Stretching zero-point energy of the oxiranyl radical

Consider the 3 bonds to hydrogen of the oxiranyl radical (SMILES [CH]1CO1), leaving out all other motion: 1 is C–H (1.099 Å, a = 1.98 Å⁻¹); 2 is C–H (1.097 Å, a = 1.94 Å⁻¹); 3 is C–H (1.098 Å, a = 1.95 Å⁻¹). With Δrᵢ a bond's extension and aᵢ its Morse parameter, let xᵢ = aᵢΔrᵢ ∈ ℝ, pᵢ = −i∂/∂xᵢ and yᵢ = 1 − exp(−xᵢ). Wilson's kinetic matrix and B3LYP/def2-SVP force constants, rounded and without couplings under 0.4%, give symmetric matrices g and f. In cm⁻¹, H = p·gp + y·fy, with

p·gp = 71.1p₁² + 68.2p₂² + 68.9p₃² − 4.6p₂p₃,
y·fy = 34400y₁² + 36400y₂² + 35700y₃² + 340y₂y₃.

Bound its lowest eigenvalue E. All claims are about this model, not about experiment.

Bounds, including any figure marked "at least", are rounded outwards (lower ones down, upper ones up); within lower bounds, ε and d·η/2 are rounded up, and the bonds' energies down, while the full N is shrunk slightly. The percentages below come from the printed numbers.

Uncoupled, each bond would be a Morse oscillator with energy √(gᵢᵢfᵢᵢ) − gᵢᵢ/4, in all 1546.1432 + 1558.5388 + 1551.1276 = 4655.8096. Since |2gᵢⱼpᵢpⱼ| ≤ ε(gᵢᵢpᵢ² + gⱼⱼpⱼ²) for ε = |gᵢⱼ|/√(gᵢᵢgⱼⱼ), and likewise for f, paying for the cross terms leaves the shares (1, 0.966, 0.966) of the gᵢᵢ and (1, 0.995, 0.995) of the fᵢᵢ. So E ≥ 1546.14 + 1528.22 + 1520.96 = 4595.32, and with one quantum in bond 3 the next level is at least 7537.41.

Completing a square with any vector field F(x) gives p·gp ≥ div F − F·g⁻¹F. Take F = N(y − η) for a matrix N with diagonal d, so that div F = Σdᵢ(1 − yᵢ), and put η = f⁻¹d/2. What remains is a quadratic form, and

E ≥ tr N − d·η/2 whenever f − Nᵀg⁻¹N ⪰ 0.

For N = diag(1563.9, 1552.6, 1545.4) that matrix has the pivots 0.799, 1010, 1.26, and E ≥ 4661.9 − 50.90. The choice N = √(gf) makes the matrix vanish. Its trace is half the sum of the harmonic frequencies 3097.5, 3127.8, 3189.3, which before their rounding is at least 4707.2838. It has d = (1563.92, 1575.30, 1568.06) and η = (0.0227, 0.0215, 0.0219), whose unrounded values give d·η/2 ≤ 51.8767. A rounded version that passes the test exactly is N = [1563.91, 0, 0; 0, 1575.3, −22.43; 0, −22.91, 1568.06], which gives 4655.393.

From above, take the product of exp(−bᵢ(1 − mᵢ)xᵢ + bᵢyᵢ), with b = (22, 23.1, 22.76) and means ⟨y⟩ = m = (0.0227, 0.0215, 0.0219). Its energy is 2302.031 (kinetic) + 2302.105 (variances) + 51.834 (m·fm). Ritz's method multiplies it by polynomials in y. Each distance below is to the best opposite bound, 4655.411457 or 4655.411458, relative to the anharmonic correction 51.8767.

method | bound | distance | time
N diagonal | ≥ 4611.00 | 86% | 20 ms
N on bonds that meet (5 entries) | ≥ 4655.4071 | 0.0084% | 20 ms
N full (9 entries) | ≥ 4655.4071 | 0.0084% | 3 ms
degree 0 (1 function) | ≤ 4655.98 | 1.1% | 20 ms
degree 2 (10 functions) | ≤ 4655.4197 | 0.016% | 20 ms
degree 4 (35 functions) | ≤ 4655.411465 | 1.5×10⁻⁵% | 20 ms
degree 6 (84 functions) | ≤ 4655.411458 | 1.9×10⁻⁶% | 20 ms

Temple's inequality, with the variance 0.0005797 at degree 6 and the next level's bound 7537.41, gives E ≥ 4655.411457. That beats the full N. So 4655.411457 ≤ E ≤ 4655.411458 for the oxiranyl radical, and the uncoupled value is too high by at least 0.39.

Forcing some entries of N to zero, and maximizing its trace again, shows what the 3 kinds of pair with the largest |NᵢⱼNⱼᵢ| are worth; the loss is the fall in the lower bound. Couplings are relative to the geometric mean of the diagonal, and the correlation of the y's is the Ritz state's.

pairs | bonds | in g | in f | correlation | loss
(2,3) | C–H, C–H | −0.034 | 0.005 | −0.019 | 44
(1,2) | C–H, C–H | 0 | 0 | 0.000 | <0.3
(1,3) | C–H, C–H | 0 | 0 | 0.000 | <0.3

For other masses, recalculate the full N, and the Ritz value at degree 6 with b and m adapted to the new g. A deuteron on bond 1 makes g₁₁ = 38.34 and 4248.1110 ≤ E ≤ 4248.1153. A deuteron on bond 2 makes g₂₂ = 36.75 and 4243.9599 ≤ E ≤ 4243.9653. A deuteron on bond 3 makes g₃₃ = 37.12 and 4245.8556 ≤ E ≤ 4245.8609. In this model deuterium therefore prefers bond 2 (C–H), by at least 1.8 cm⁻¹.

Gaps and ratios use the printed bounds unless stated. Intermediate decimals and uncertified values are each rounded from full precision. The final lower bound is from Temple's inequality. The rounded N that is printed proves less.